Three electrons in a double well, in one dimension

Three electrons (ħ = m = 1) move in the continuum on the whole line, in the potential v(x) = −6 exp(−(x + 1)²) − 6 exp(−(x − 1)²). They have the softened Coulomb repulsion w(r) = 1/√(r² + 0.0625). E is the lowest doublet, and E′ the lowest quartet.

Bounds, including those on v, orbital energies and Onsager's cost, are rounded outwards (lower ones down, upper ones up). Gaps come from the printed numbers.

Cutting the line at ±6 with Neumann conditions can only lower E, and v ≥ −0.001 outside. With one, two or three electrons out there, their repulsion dropped and the rest bounded as below, the energy is at least −9.070 − 0.001 = −9.071, −5.064 − 2 × 0.001 = −5.066 or −3 × 0.001 = −0.003. So a lower bound for |x| < 6 holds on the whole line, up to −9.071.

Inside the cuts, orbitals 1 to 5 have energies of at least −5.064, −4.503, −2.710, −1.385, −0.228. Dropping w gives E ≥ −2 × 5.064 − 4.503 = −14.631.

Onsager: w is positive definite, so the three electrons with countercharges 0.9 and 0.9 at −1 and 1 have energy ≥ 0, self-terms included. In place of their repulsion, v gains 0.9w(|x + 1|) + 0.9w(|x − 1|), at a cost of ½(3 + 0.9² + 0.9²)w(0) + 0.81w(2) ≤ 9.642. The new levels inside the cuts give E ≥ −2 × 2.524 − 1.726 − 9.642 = −16.416, worse than dropping w.

A preliminary trial state gives E ≤ −11.34. Bazley's inequality w ≥ P[P(w + c)⁻¹P]⁻¹P − c holds for any projection P and shift c > 0. If P keeps the orbital products with energy under the cutoff −11.34 + 3c, all others stay at or above −11.34, and a finite matrix gives the bound. Projected singly, the pairs in the orbitals (1,1,2), even or odd under exchange, would trade means for harmonic means:
pair | number | ⟨w⟩ | 1/⟨1/(w + 0.3)⟩ − 0.3
(1,1) even | 1 | 1.505 | 1.038
(1,2) odd | 1.5 | 1.377 − 0.719 ≈ 0.658 | 0.587
(1,2) even | 0.5 | 1.377 + 0.719 ≈ 2.096 | 1.623
First order is about −14.631 + 1.505 + 1.5 × 0.658 + 0.5 × 2.096 ≈ −11.091. The cutoff −10.44 keeps ten doublets and gives −11.608. The best trial state's main configurations in the first eight orbitals have these uncertified weights.
orbitals | energy | in that matrix's lowest state | in the best trial state
(1,1,2) | −2 × 5.064 − 4.503 = −14.631 | 0.9628 | 0.9258
(1,2,3) | −5.064 − 4.503 − 2.710 = −12.277 | 0.0273 | 0.0355
(1,1,4) | −2 × 5.064 − 1.385 = −11.513 | 0.0099 | 0.0165
(2,3,3) | −4.503 − 2 × 2.710 = −9.923 | left out | 0.0075
(1,2,5) | −5.064 − 4.503 − 0.228 = −9.795 | left out | 0.0044
(1,3,4) | −5.064 − 2.710 − 1.385 = −9.159 | left out | 0.0026
(2,2,4) | −2 × 4.503 − 1.385 = −10.391 | left out | 0.0017
all others | – | under 0.0005 | 0.0060

Rayleigh–Ritz with walls at ±6 gives upper bounds, and gaps are relative to w's effect, 3.27.
c | cutoff | Neumann states | lower | upper | gap | time
0.3 | −10.44 | 10 | −11.61 | −11.24 | 11% | 30 ms
1 | −8.34 | 36 | −11.47 | −11.32 | 4.6% | 30 ms
2 | −5.34 | 106 | −11.415 | −11.352 | 1.9% | 40 ms
3 | −2.34 | 269 | −11.394 | −11.359 | 1.1% | 70 ms
5 | 3.66 | 878 | −11.380 | −11.365 | 0.46% | 0.32 s
With fewer states, Neumann cuts at ±2 give −11.863 inside and −11.525 outside, and walls there give −10.873. Neumann cuts at ±3 give −11.379 inside and −9.181 outside, and walls there give −11.361. Altogether −11.379 ≤ E ≤ −11.365, with the lower bound from the cuts at ±3.

The same method encloses the other state.
state | bound without w (inside the cuts) | main orbitals and weight | lower | upper | minus E
lowest quartet | −12.277 | (1,2,3), 97% | −9.9879 | −9.9853 | [1.3771, 1.3937]

Other repulsions give:
w | E | E′ − E
0.1/√(r² + 0.0625) | [−14.28011, −14.27966] | [2.24072, 2.24131]
0.25/√(r² + 0.0625) | [−13.7659, −13.7636] | [2.07675, 2.07975]
0.5/√(r² + 0.0625) | [−12.9378, −12.9312] | [1.8213, 1.8302]
1.5/√(r² + 0.0625) | [−9.957, −9.919] | [1.0055, 1.0514]